Error bounds on the dipole moment μ_z of SbN

SbN has a bond of 1.82 Å, with z pointing from Sb to N. Ĥ is the Coulomb Hamiltonian of 10 electrons (20 more are frozen) in 9 orbitals: 5σ² 6σ² 7σ² 3π⁴ of Hartree–Fock (RHF) in def2-TZVP (whose core potential replaces a further 28 electrons, not counted in the labels), and the span of their 4 most occupied MP2 natural virtuals. Its rounded integrals define a finite-basis problem, not the continuum one. Energies are in mEh, with totals counted from E(RHF) = −293.619 Eh. The Fock levels are 5σ −1022, 6σ −622, 7σ −417, 3π −366, 4π 96, 8σ 374 and 9σ 844. Percentages are uncertified weights of vectors in excitations i → a of the RHF determinant (only the largest are listed).

ψ is the lowest of 1436 ¹A₁ states (in C₂v), and A is the dipole moment μ_z, Σqz over all charges q, about the centre of nuclear charge (in D). Operators are projected on these states. Enclose ⟨A⟩ in ψ from the means E, a and standard deviations σ, Δ of Ĥ, A in trial states φ: Ritz vectors in the Hartree–Fock determinant's Krylov spaces. A sharp floor under the second level may be used. Bounds are rounded outwards. Widths are taken from the printed bounds; other table entries, intermediate steps and diagnostics use unrounded values.

As an exception, ratios quoted in the text come from the printed numbers. Bounds on sin θ and the margin after ± are rounded up, and the worst-case cos θ down.

The one-electron matrix of A has the rounded eigenvalues −9.96, −8.58, −7.41 (×2), −5.75, −1.51, 0.46 (×2), 4.86, and the frozen electrons add 32.93. Filling the unrounded ones from either end with 5 pairs gives A₋ = −45.3 ≤ A ≤ A₊ = 30. Shell by shell, RHF gives 32.933 (frozen electrons) − 2×5.923 (5σ) − 2×1.197 (6σ) − 2×3.033 (7σ) − 4×4.270 (3π) ≈ −4.45. The determinant's Δ² = 4×3.85² (3π → 4π) + 2×3.66² (7σ → 8σ) + 2×0.768² (6σ → 8σ) + … ≈ 9.39², and its σ² = 522² is 31% 3π² → 4π², 21% 7σ 3π → 4π 8σ and 8.9% 5σ 3π → 4π 8σ. The second ¹A₁ level (93% 3π → 4π), rounded down, is β = 38. A verified Cholesky factorization of Ĥ − β plus a rank-one term proves that only ψ lies below it (this step needs the whole matrix, and is not timed below).

Write ψ = φ cos θ + χ sin θ, with χ ⊥ φ. Any admixture of levels above β adds to the spread of φ's energy, so (Temple, Eckart) tan θ ≤ σ/(β − E), which for Krylov 4 is 97.98/(38 + 167.2): at worst, sin θ = 0.4309 and cos θ = 0.9023. If B ⪰ 0 has mean b in φ, Cauchy–Schwarz gives ⟨B⟩ ≥ ⟨ψ|B|φ⟩²/b ≥ (b cos θ − Δ sin θ)²/b for a positive bracket (Weinhold). Here a = −4.15 and Δ = 6.834. For B = A + 45.3 the bracket is 41.15×0.9023 − 6.834×0.4309 = 34.18, so ⟨A⟩ ≥ −45.3 + 34.18²/41.15 ≈ −17. For B = 30 − A the bracket is 34.15×0.9023 − 6.834×0.4309 = 27.87, so ⟨A⟩ ≤ 30 − 27.87²/34.15 ≈ 7.3. Without Δ, the bound a ± (A₊ − A₋) sin θ = −4.15 ± 32.5 is 2.7 times as wide.

The same steps for each trial state, with the milliseconds taken to find it, give:
φ | dimension | ms | E | σ | a | Δ | sin θ ≤ | lower | upper
RHF | 1 | <0.1 | 0.0 | 522 | −4.45 | 9.39 | 0.998 | A₋ | A₊
Krylov 2 | 2 | 2 | −133.2 | 263 | −4.27 | 7.80 | 0.838 | −39.2 | 25.7
Krylov 4 | 4 | 3 | −167.2 | 98.0 | −4.15 | 6.83 | 0.431 | −16.9 | 7.3
Krylov 6 | 6 | 5 | −172.4 | 43.6 | −4.15 | 6.64 | 0.204 | −8.5 | −0.1
Krylov 8 | 8 | 7 | −173.8 | 25.7 | −4.15 | 6.69 | 0.121 | −6.4 | −2.0
Krylov 12 | 12 | 10 | −174.2 | 4.70 | −4.14 | 6.69 | 0.0222 | −4.46 | −3.82
Krylov 16 | 16 | 13 | −174.3 | 0.500 | −4.142 | 6.69 | 0.00236 | −4.174 | −4.110
Krylov 24 | 24 | 19 | −174.3 | 0.00878 | −4.1421 | 6.69 | 4.14×10⁻⁵ | −4.1427 | −4.1415

The RHF value, −4.45189, is first excluded by Krylov 16, and Krylov 24 proves that correlation in this space raises ⟨A⟩ by 0.3091 to 0.3104 D. ⟨A⟩ is negative, as Krylov 6 is the first to prove, so that the N end is the negative one. The width at Krylov 24 is 0.39% of 0.310, the distance from RHF's −4.452 to the uncertified true −4.142.

Diagonalization (uncertified) gives E₀ = −174.26 and ⟨A⟩ = −4.14212, and locates the slack. For some of the trial states, the table compares the bound on sin θ that an exact E₀ would allow with the true value, and then shows what the error χ is made of and how much it changes ⟨A⟩:
φ | E − E₀ | Eckart's √((E − E₀)/(β − E₀)) | true sin θ | χ | unsigned cosine of χ and (A − a)φ | linear term, sin 2θ ⟨χ, Aφ⟩ | ⟨A⟩ − a
Krylov 4 | 7.0 | 0.19 | 0.12 | 83% doubles | 0.028 | −0.044 | 0.0071
Krylov 6 | 1.8 | 0.093 | 0.066 | 88% doubles | 0.011 | −0.0095 | 0.0033
Krylov 8 | 0.42 | 0.045 | 0.029 | 88% doubles | 0.0074 | 0.0029 | 0.0044
Krylov 12 | 0.013 | 0.0079 | 0.0041 | 77% doubles | 0.045 | −0.0024 | −0.0024
Krylov 16 | 0.00017 | 0.00090 | 0.00051 | 82% doubles | 0.030 | −0.00020 | −0.00020

At Krylov 6, the bound on sin θ is 3.1 times the truth: it allows for an error only 212 above E₀, while the root-mean-square excitation is 667. For Krylov 6, (A − a)φ is 75% singles and χ mainly doubles, and taking the two as parallel overstates the linear term 91-fold.

With Krylov 24's sin θ ≤ 4.14×10⁻⁵, other observables are bounded too:
observable | range | RHF | a | Δ | lower | upper
kinetic energy, ½Σp² over the 10 active electrons (in Eh) | [7.7, 27.7] | 14.1863 | 14.36665 | 3.19 | 14.36639 | 14.36692
spatial extent, Σr² over the 10 active electrons, about the centre of nuclear charge (in a₀²) | [77.8, 134.7] | 100.0855 | 99.9817 | 6.95 | 99.9811 | 99.9824

Varying Sb–N, with new orbitals, Krylov 24 gives:
Sb–N | β − E | σ | sin θ ≤ | range | a | Δ | lower | upper
1.60 Å | 275 | 0.00239 | 8.69×10⁻⁶ | [−40.8, 27.9] | −3.88178 | 6.19 | −3.88189 | −3.88167
1.82 Å | 212 | 0.00878 | 4.14×10⁻⁵ | [−45.3, 30] | −4.1421 | 6.69 | −4.1427 | −4.1415
2.10 Å | 159 | 0.0883 | 0.000557 | [−51.2, 33.3] | −4.181 | 7.19 | −4.189 | −4.172
2.50 Å | 119 | 1.06 | 0.00896 | [−60.8, 37.6] | −4.08 | 7.24 | −4.22 | −3.95
2.90 Å | 95 | 3.63 | 0.0383 | [−73, 40] | −6.0 | 6.81 | −6.7 | −5.4

So ⟨A⟩ falls at each step up to 2.10 Å.